Bound states of a waveguide link with two leads

· · · A · B C ·
· · D E F G H I
· J K L · M · ·
← N · ↓ · O · ·

The lettered columns are 3, 2, 2, 1, 3, 1 and 2 wide, and the rows, from the top, 3, 2, 2 and 3 high. Each arrow continues its row or column to infinity. With hard walls, bound the eigenvalues λₙ of −∇² below the continuum.

Bounds are rounded outwards (lower ones down, upper ones up). Gaps and binding energies come from the printed numbers.

The leads are 2 and 3 wide, so the continuum's edge is π²/9 = 1.096623. Hersch's method gives each shared border its own number p, and adds p∫ψ² over that border to the energy on one side and −p∫ψ² on the other, which changes nothing in total. Each piece then separates into intervals with these Robin coefficients at their ends (∞ at walls), and λ₁ is at least the lowest piece's level. The table gives each interval's two coefficients and its ground state, with rounded constants and coordinates measured within the piece, and adds up the exact levels, each rounded down.

piece | x ends: ground state | y ends: ground state | level ≥
A | (∞, ∞): sin(πx/2) | (−1.32, ∞): sinh(1.32(3−y)) | 2.467 − 1.740 = 0.727
B | (∞, 0.72): sin(0.773x) | (−0.19, ∞): sin(0.363(3−y)) | 0.598 + 0.131 = 0.729
C | (−0.72, ∞): sin(0.891(1−x)) | (−0.4, ∞): sinh(0.263(3−y)) | 0.794 − 0.070 = 0.724
D | (∞, −0.29): sin(0.538x) | (−0.17, ∞): sin(0.659(2−y)) | 0.289 + 0.434 = 0.723
E | (0.29, −0.02): cos(0.330x − 0.72) | (0.47, 1.32): sin(0.786(2−y) + 0.54) | 0.108 + 0.618 = 0.726
F | (0.02, −1.14): cosh(1.31x + 0.015) | (∞, ∞): sin(πy/2) | −1.723 + 2.467 = 0.744
G | (1.14, 0.69): sin(0.632x + 0.51) | (0.61, 0.19): cos(0.570y − 0.82) | 0.398 + 0.325 = 0.723
H | (−0.69, 1.33): sinh(0.479(1−x) + 0.38) | (∞, 0.4): sin(0.979y) | −0.230 + 0.959 = 0.729
I | (−1.33, ∞): sinh(1.32(2−x)) | (∞, ∞): sin(πy/2) | −1.733 + 2.467 = 0.734
J | (∞, −0.36): sinh(0.165x) | (0.15, ∞): sin(0.871(2−y)) | −0.028 + 0.758 = 0.730
K | (0.36, −0.27): sinh(0.222x + 0.72) | (∞, 0.17): sin(0.881y) | −0.050 + 0.775 = 0.725
L | (0.27, ∞): sin(0.927(2−x)) | (1.32, −0.47): sinh(0.355y + 0.28) | 0.859 − 0.127 = 0.732
M | (∞, ∞): sin(πx/3) | (0.64, −0.61): sinh(0.607y + 1.8) | 1.096 − 0.369 = 0.727
N | (0.61, ∞): sin(0.751(3−x)) | (∞, −0.15): sin(0.405y) | 0.563 + 0.164 = 0.727
O | (∞, ∞): sin(πx/3) | (∞, −0.64): sinh(0.607y) | 1.096 − 0.369 = 0.727

The lead at N, with p = −0.61, has π²/9 − 0.61² ≥ 0.724 and the lead at L, with p = −1.32, has π²/4 − 1.32² ≥ 0.725. So λ₁ ≥ 0.723.

Cutting off a lead 1.5 widths down with a Robin wall of coefficient κ leaves a tail that costs at least its threshold minus κ². So λₙ is at least the smaller of that and the cut region's n-th level, which finite elements bound by Lehmann–Goerisch. The same functions, with tails that decay at the rate κ, give upper bounds. Binding is the edge minus the upper bound.

n | widest lead's κ | lower | upper | binding/edge | gap/binding
1 | 0.5527 | 0.790945 | 0.790968 | 27.9% | 0.0075%
2 | 0.3187 | 0.994952 | 0.994975 | 9.27% | 0.023%
3 | 0.211 | 1.05204 | 1.05207 | 4.06% | 0.067%

Neumann cuts at the arrows' tails (Robin ones in narrower leads) leave level 4 at or above 1.322, so exactly three levels lie below the edge. The maps give the trial probabilities in percent (uncertified), with the sign of ψ, or ± where both signs matter.

n = 1, with under 1% in the leads:
 ·  · <1  · 34  3  ·
 · <1  1  1 47  4 <1
<1 <1 <1  ·  9  ·  ·
<1  ·  ·  ·  1  ·  ·

n = 2, with 5% in the leads:
  ·   ·  +1   ·  <1  <1   ·
  · +16 +25  +1  <1  <1  <1
 +5 +19 +19   ·  <1   ·   ·
 +9   ·   ·   ·  <1   ·   ·

n = 3, with 37% in the leads:
  ·   ·  <1   ·  <1  <1   ·
  ·  −3  −6  <1  <1  <1  <1
 +7  −3  −4   ·  <1   ·   ·
+40   ·   ·   ·  <1   ·   ·